Heat-bath dynamics of a lattice gas with excluded distances

Each site of an infinite chain is empty (0) or holds a particle (1). There may be no pair of particles at distance 3. A configuration's weight has a factor 1/2 for each pair of particles at distance 1 and 1/2 for each pair of particles at distance 2. At rate 1 each site is redrawn given all the others. Bound the generator's gap Δ in equilibrium.

All bounds are rounded outwards (lower ones down, upper ones up). The percentage width comes from the printed bounds, as does the percentage after “at least”, which is rounded down.

Minus the generator is H = Σhᵢ, with projectors hᵢ = 1 − (conditional average over site i). In each context, with a dot for that site, the odds of 0:1 are
1:1 in 000·000
2:1 in 000·010 000·100 001·000 010·000
4:1 in 000·110 001·100 010·010 011·000
Elsewhere its value is forced.
The moves connect all fillings of 4 or more sites, so only constants are invariant.

Path coupling gives Δ ≥ κ if a one-site difference between two copies always heals faster, by κ, than it spreads. It spreads to a neighbour at the difference of that neighbour's two flip rates. The worst contexts, one for each net rate:
context | healing rate | spreading rates at offsets −3,−2,−1,1,2,3 | net
000000·000001 | 1 | 1/2, 1/6, 1/6, 1/6, 1/6, 0 | −1/6
000000·100000 | 1 | 1/2, 0, 2/15, 1/6, 2/15, 1/3 | −4/15
000000·000100 | 1 | 1/2, 1/6, 1/6, 0, 2/15, 1/3 | −3/10
000000·000010 | 1 | 1/2, 1/6, 1/6, 1/6, 0, 1/3 | −1/3
000000·000000 | 1 | 1/2, 1/6, 1/6, 1/6, 1/6, 1/2 | −2/3
So it fails.

H² is H plus anticommutators, and only nearby ones can be negative. They obey {hᵢ,hⱼ} ≥ −c(hᵢ + hⱼ), with c the largest canonical correlation below 1 between the two sites, given the rest. The leading cases at each distance, one for each nonzero value:
context | joint weights | c²
000··000 | [[2,2], [2,1]] | 2²/(4·3·4·3) = 1/36
000··100 | [[8,4], [4,1]] | 8²/(12·5·12·5) = 4/225
000·0·000 | [[2,2], [2,1]] | 2²/(4·3·4·3) = 1/36
000·0·010 | [[4,2], [4,1]] | 4²/(6·5·8·3) = 1/45
000·1·000 | [[8,4], [4,1]] | 8²/(12·5·12·5) = 4/225
000·00·000 | [[1,1], [1,0]] | 1²/(2·1·2·1) = 1/4
000·00·010 | [[2,1], [2,0]] | 2²/(3·2·4·1) = 1/6
000·00·110 | [[4,1], [4,0]] | 4²/(5·4·8·1) = 1/10
000·01·000 | [[2,1], [1,0]] | 1²/(3·1·3·1) = 1/9
000·01·100 | [[4,1], [2,0]] | 2²/(5·2·6·1) = 1/15
So c ≤ 1/6, 1/6 and 1/2 at distances 1, 2 and 3: H² ≥ (1 − 2Σc)H has coefficient −2/3 and fails.

The transfer matrix on 000, 001, 010, 011, 100, 101, 110, 111 is [[4,4,0,0,0,0,0,0], [0,0,4,2,0,0,0,0], [0,0,0,0,4,2,0,0], [0,0,0,0,0,0,4,1], [4,0,0,0,0,0,0,0], [0,0,4,0,0,0,0,0], [0,0,0,0,4,0,0,0], [0,0,0,0,0,0,4,0]]/4. From 16x⁸ − 16x⁷ − 8x⁶ + 8x⁵ − 16x⁴ − 8x³ − 2x² + 4x + 1 = 0 its top eigenvalue is 1.498, with left vector (1, 0.6674, 0.5731, 0.2227, 0.4983, 0.1913, 0.1735, 0.03716) and right (1, 0.4983, 0.5731, 0.3469, 0.6674, 0.3825, 0.4455, 0.2973). Unrounded, these give P(0000) = 0.299, P(0001) = 0.149, P(0010) = 0.114, P(0011) = 0.0346, P(0100) = 0.114, P(0101) = 0.0328, P(0110) = 0.0297, P(0111) = 0.00495, P(1000) = 0.149, P(1010) = 0.0328, P(1100) = 0.0346, P(1110) = 0.00495, which add up to 1 before rounding.

Upper bounds. A test function Σₓe^(ikx)uₓ gives Δ ≤ f/S, its Dirichlet form over its variance, per site. Below, [w] is 1 where the string w occurs and 0 elsewhere. For u = [0] at k = π, f sums probability × rate × |change|² over one direction of each move that contributes: (1→0)11 0.00495 × 4/5 × 1; 0(1→0)10 0.0297 × 2/3 × 1; 00(1→0)00 0.0889 × 1/2 × 1; 00(1→0)01 0.0255 × 2/3 × 1; 10(1→0)00 0.0255 × 2/3 × 1; 10(1→0)01 0.00730 × 4/5 × 1; 1(1→0)1 0.00495 × 4/5 × 1; 01(1→0)0 0.0297 × 2/3 × 1; 11(1→0) 0.00495 × 4/5 × 1. S is the Fourier sum of the covariances at all distances, and both come from unrounded values. The best few distinct bounds from each length of string, with k the best multiple of π/2 or π/3 for each u:
u | mean | covariance at distance 0, 1, … | k | S | f | Δ ≤
[0] | 0.779 | 0.172, −0.00942, −0.0113 | π | 0.307 | 0.136 | 0.443
[00] | 0.597 | 0.241, 0.0916, −0.0574 | π/3 | 0.6291 | 0.3002 | 0.478
[01] | 0.182 | 0.149, −0.0330, −0.000261 | π | 0.3338 | 0.1832 | 0.549
[000] | 0.448 | 0.247, 0.0983, −0.00112 | π/3 | 0.5844 | 0.3330 | 0.570
[010] | 0.147 | 0.125, −0.0216, 0.0111 | π | 0.2973 | 0.1396 | 0.470
[0010] | 0.114 | 0.101, −0.0131, −0.0131, −0.0131 | π | 0.1542 | 0.09380 | 0.609
Optimizing u on 4, 5, 6, 7, 9 sites (4, 6, 9, 18, 50 parameters, 0.09 s) gives Δ ≤ 0.439, 0.438, 0.438, 0.428, 0.428 at k = π.

Lower bounds. Let εₘ be the least nonzero level of m consecutive terms with the worst fixed boundary. Terms more than 3 apart commute, so their products are ≥ 0, and ‖h‖ ≤ 1. Squaring the block and adding its translates, as Knabe did, then gives Δ ≥ (mεₘ − 3²)/(m − 3), which no length below makes positive. A semidefinite program also finds a γ for which H² − γH splits into positive m-term pieces and positive distant products, so Δ ≥ γ.
m | largest matrix | εₘ ≥ | that boundary | unknowns in the program | γ | seconds
4 | 12 | 0.5882 | 000…000 | 109 | 0.219 | 0.3
5 | 18 | 0.5345 | 000…000 | 341 | 0.234 | 0.4
6 | 27 | 0.5345 | 000…001 | 974 | 0.249 | 0.9
7 | 45 | 0.5345 | 000…011 | 2660 | 0.383 | 6
8 | 75 | 0.4975 | 000…000 | 7198 | 0.390 | 64
9 | 125 | 0.4975 | 000…001 | – | not run | 0.2

So 0.390 ≤ Δ ≤ 0.428, a width of 8.9% of the upper bound. The level ε₉ exceeds Δ by at least 16%.